A one-dimensional complex A₂BC with contact forces

The real line holds two bosons A of mass 3 and charge −1, one particle B of mass 9 and charge 1 and one particle C of mass 1 and charge 1. H = Σpᵢ²/2mᵢ + Σgᵢⱼδ(xᵢ − xⱼ) over six pairs (ħ = 1), with the charges' products g(AA) = 1, g(AB) = −1, g(AC) = −1 and g(BC) = 1. Is A₂BC stable, and where is the bottom E of its spectrum?

Decimal bounds, including those on the margin of stability, are rounded outwards (lower ones down, upper ones up). Percentages come from the printed bounds.

A pair of reduced mass μ has the cusp exp(−κ|x|), with κ = −μg: κ(AA) = −1 × 3/2 = −3/2, κ(AB) = 1 × 9/4 = 9/4, κ(AC) = 1 × 3/4 = 3/4 and κ(BC) = −1 × 9/10 = −9/10. So AB is bound at −½ × 9/4 × 1 = −9/8 and AC is bound at −½ × 3/4 × 1 = −3/8.

Hall–Post: the internal kinetic energy is the sum of the pairs' relative ones with weights (mᵢ + mⱼ)/16, and each weight divides that pair's energy. Dropping the AA and BC repulsion leaves E ≥ −2 × (9/8)/(3/4) − 2 × (3/8)/(1/4) = −6.

Barta: E is at least the least Hψ/ψ of any positive ψ. The product ψ of the six cusps cancels every δ, and decays in each gap at the rate a = Σκ of the pairs spanning it. With vᵢ = −∂ᵢ ln ψ/mᵢ, the six orderings up to reflection have
ordering | a | v | Hψ/ψ = −Σ½mv² | probability
AABC | 3/2, 6, 3/5 | −1/2, −3/2, 3/5, 3/5 | −3/8 − 27/8 − 81/50 − 9/50 = −111/20 | 1/21
AACB | 3/2, 6, 18/5 | −1/2, −3/2, 12/5, 2/5 | −3/8 − 27/8 − 72/25 − 18/25 = −147/20 | 1/126
ABAC | 3/2, 3/5, 3/5 | −1/2, 1/10, 0, 3/5 | −3/8 − 9/200 − 9/50 = −3/5 | 10/21
ABCA | 3/2, 3/5, 3/2 | −1/2, 1/10, −9/10, 1/2 | −3/8 − 9/200 − 81/200 − 3/8 = −6/5 | 4/21
ACAB | 3/2, 3/5, 18/5 | −1/2, 9/10, −1, 2/5 | −3/8 − 81/200 − 3/2 − 18/25 = −3 | 5/63
BAAC | 18/5, 3/5, 3/5 | −2/5, 1, 0, 3/5 | −18/25 − 3/2 − 9/50 = −12/5 | 25/126
The least value, in AACB, proves E ≥ −147/20 = −7.3500. The probabilities go as 1/Πa, and averaging gives E ≤ −1303/840 ≤ −1.5511.

The v need not be a gradient. Squaring ∂ᵢ + mᵢvᵢ proves E ≥ −max Σ½mv² whenever the separation speeds of two neighbours, before and after their exchange, add up to at least −2g: −2 for AA, 2 for AB, 2 for AC and −2 for BC. The optimum rounds to this, with v reversed and negated in mirror images.
ordering | v | Σ½mv²
AABC | −0.05, −1.05, 0.35, 0.1 | 2.21375
AACB | −0.01, −0.66, 1.77, 0.02 | 2.2218
ABAC | −0.86, −0.03, 0.57, 1.12 | 2.228
ABCA | −0.88, 0.17, −0.83, 0.62 | 2.2127
ACAB | −0.8, −0.08, −0.51, 0.44 | 2.22455
BAAC | −0.34, 0.83, −0.17, 1.11 | 2.21295
In ABAC, for instance, AB has 0.83 + 1.17 = 2 with BAAC, BA has 0.6 + 1.4 = 2 with AABC and AC has 0.55 + 1.45 = 2 with ABCA. Hence E ≥ −2.228.

For an upper bound, let the rate in a gap depend freely on the two groups that it separates: a = 2 for A–ABC, 3.5 for B–A₂C, 0.89 for C–A₂B, 5.2 for A₂–BC and 1.5 for AB–AC.
ordering | probability, rounded to sum to 1 | v | Σ½mv² | contacts Σga
AABC | 0.1096 | −2/3, −16/15, 431/900, 0.89 | 3.801 | 2 − 5.2 + 0.89 = −2.31
AACB | 0.0279 | −2/3, −16/15, 1.7, 7/18 | 4.499 | 2 − 5.2 + 3.5 = 0.3
ABAC | 0.3798 | −2/3, 1/18, 61/300, 0.89 | 1.139 | −2 − 1.5 − 0.89 = −4.39
ABCA | 0.1690 | −2/3, 1/18, −0.5, 2/3 | 1.472 | −2 + 1.5 − 2 = −2.5
ACAB | 0.0966 | −2/3, 0.5, −2/3, 7/18 | 2.139 | −2 − 1.5 − 3.5 = −7
BAAC | 0.2171 | −7/18, 2/3, 61/300, 0.89 | 1.805 | −3.5 + 1.5 − 0.89 = −2.89
The unrounded entries give E ≤ −1.8166, and sums of 3, 8 and 24 such functions, with identical particles told apart and then symmetrized, give −1.8349, −1.8926 and −1.9153 (1.1 s).

Against E ≤ −1.9153, relative gaps are 213% for Hall–Post, 284% for Barta and 16% for the unrounded v, whose bound is −2.2188 (9 ms). Dropping the AA repulsion lowers that to −2.873. Dropping the BC repulsion lowers that to −2.752. Uncertified, the optimum's multipliers (and the trial state) give probability 0.240 (0.351) to ABAC, 0.201 (0.197) to BAAC and 0.142 (0.151) to ABCA, the trial state's three likeliest orderings, while ⟨δ⟩ is 0.15 (0.51) for AA, 1.67 (1.70) for AB, 0.72 (0.67) for AC and 0.19 (0.41) for BC.

The same bound on the fragments gives thresholds of at least −1.7310 for C + A₂B, −3/2 for AB + AC, at least −1.2933 for A + ABC, at least −0.8188 for B + A₂C and 0 for A₂ + BC. So A₂BC is stable, by at least 0.1843, or about 9.6% of |E|.